Random isotopes in a harmonic maple-leaf lattice: the zero-point energy

Atoms of mass 1 on the infinite maple-leaf lattice (the 3.3.3.3.6 tiling, whose bonds form disjoint hexagons, disjoint triangles and dimers) have one displacement x each. A site has 2 hexagon bonds, 2 triangle bonds and 1 dimer bond. A bond costs ½K(x_i − x_j)², with K = 1 (hexagon), 1 (triangle) and 1 (dimer). Independently, with probability 1/2, each atom has its mass multiplied by 1/9.
Bound the quantum ground-state energy per atom, e, with ħ = 1.

Bounds and ranges, including those in percent, are rounded outwards (lower ends down, upper ends up). Gaps and other percentages come from the printed bounds.

Let ξ = 1 or 9 be the factor on an atom's inverse mass, so that ξ_k = ⟨ξᵏ⟩ = 5, 41, 365, 3281, 29525. With D the force-constant matrix in mass-weighted coordinates, e = ½ tr √D per atom. This is 1.0740 to 1.0742 if every ξ = 1, and 3.2222 to 3.2224 if every ξ = 9. It is jointly concave in the ξ's and, as a trace norm, jointly convex in their square roots. By Jensen's inequality, the uniform crystal with ξ = 5 gives e ≤ 2.402, and that with ξ = 4 = ⟨√ξ⟩² gives e ≥ 2.148. The latter is also the energy of two pure domains, up to rounding.

At most μ₀ = 1 mode per atom can have ω > 0. The moments μ_k = tr Dᵏ per atom are sums over closed walks on the atoms. Staying has the weight 5/m, and stepping along a bond −K/m. Using one atom j times brings a factor ξ_j:
μ₁ = 5ξ₁ = 25
μ₂ = 25ξ₂ + 5ξ₁² = 1150
μ₃ = 125ξ₃ + 75ξ₁ξ₂ − 8ξ₁³ = 60000
μ₄ = 625ξ₄ + 500ξ₁ξ₃ + 255ξ₂² − 120ξ₁²ξ₂ + 12ξ₁⁴ = 3276280
μ₅ = 3125ξ₅ + 3125ξ₁ξ₄ + 3250ξ₂ξ₃ − 500ξ₁²ξ₃ − 540ξ₁ξ₂² + 180ξ₁³ξ₂ − 20ξ₁⁵ = 183926300

Now 2e sums ω over the modes, and μ_k sums ω²ᵏ. By Hölder's inequality, e ≤ ½√(μ₀μ₁) ≤ 2.5000 and e ≥ ½√(μ₁³/μ₂) ≥ 1.8430. Polynomials that are nonnegative for ω ≥ 0 and have no odd power beyond ω, summed over the modes, do better:
(ω − 3)²(ω − 7)²(ω² + 20ω + 121) = ω⁶ − 137ω⁴ + 9223ω² − 42000ω + 53361 ≥ 0, so 84000e ≤ 53361μ₀ + 9223μ₁ − 137μ₂ + μ₃, or e ≤ 2.2189.
ω(ω − 5)²(ω − 7)²(179ω³ + 4296ω² + 37081ω + 120960) = 179ω⁸ − 27717ω⁶ + 1642929ω⁴ − 56182175ω² + 148176000ω ≥ 0, so 296352000e ≥ 56182175μ₁ − 1642929μ₂ + 27717μ₃ − 179μ₄, or e ≥ 1.9967.

Such polynomials with n double roots need the moments up to μ_2n, and the best roots are Gauss nodes. The moments are exact, from an expansion in the fluctuations of ξ with the listed number of terms.
n | μ_2n/μ_(2n−1) | terms | e ≥ | e ≤ | gap/upper bound | seconds from n − 1 to n
2 | 54.6 | 388 | 2.016 | 2.211 | 8.8% | 0.003
3 | 57.3 | 2432 | 2.109 | 2.179 | 3.2% | 0.006
4 | 58.9 | 13839 | 2.137 | 2.173 | 1.7% | 0.02
5 | 60.0 | 74695 | 2.1454 | 2.1679 | 1.0% | 0.2
6 | 60.8 | 394595 | 2.1502 | 2.1652 | 0.69% | 0.9
7 | 61.4 | 2053120 | 2.1547 | 2.1642 | 0.44% | 6
In all, 2.1547 ≤ e ≤ 2.1642.

The random mixture lies 0.2% to 0.8% above two pure domains, so zero-point motion strictly favours demixing. At other probabilities, with n = 6 or the domains for the lower bound:
probability | μ₁ | μ₂ | e ≥ | e ≤ | excess over domains
0.1 | 9 | 241.2 | 1.2888 (domains) | 1.2968 | at most 0.62%
0.25 | 15 | 570 | 1.6110 (domains) | 1.6241 | at most 0.82%
0.75 | 35 | 1770 | 2.6885 | 2.6992 | 0.1% to 0.6%
0.9 | 41 | 2161.2 | 3.0077 | 3.0149 | 0.003% to 0.251%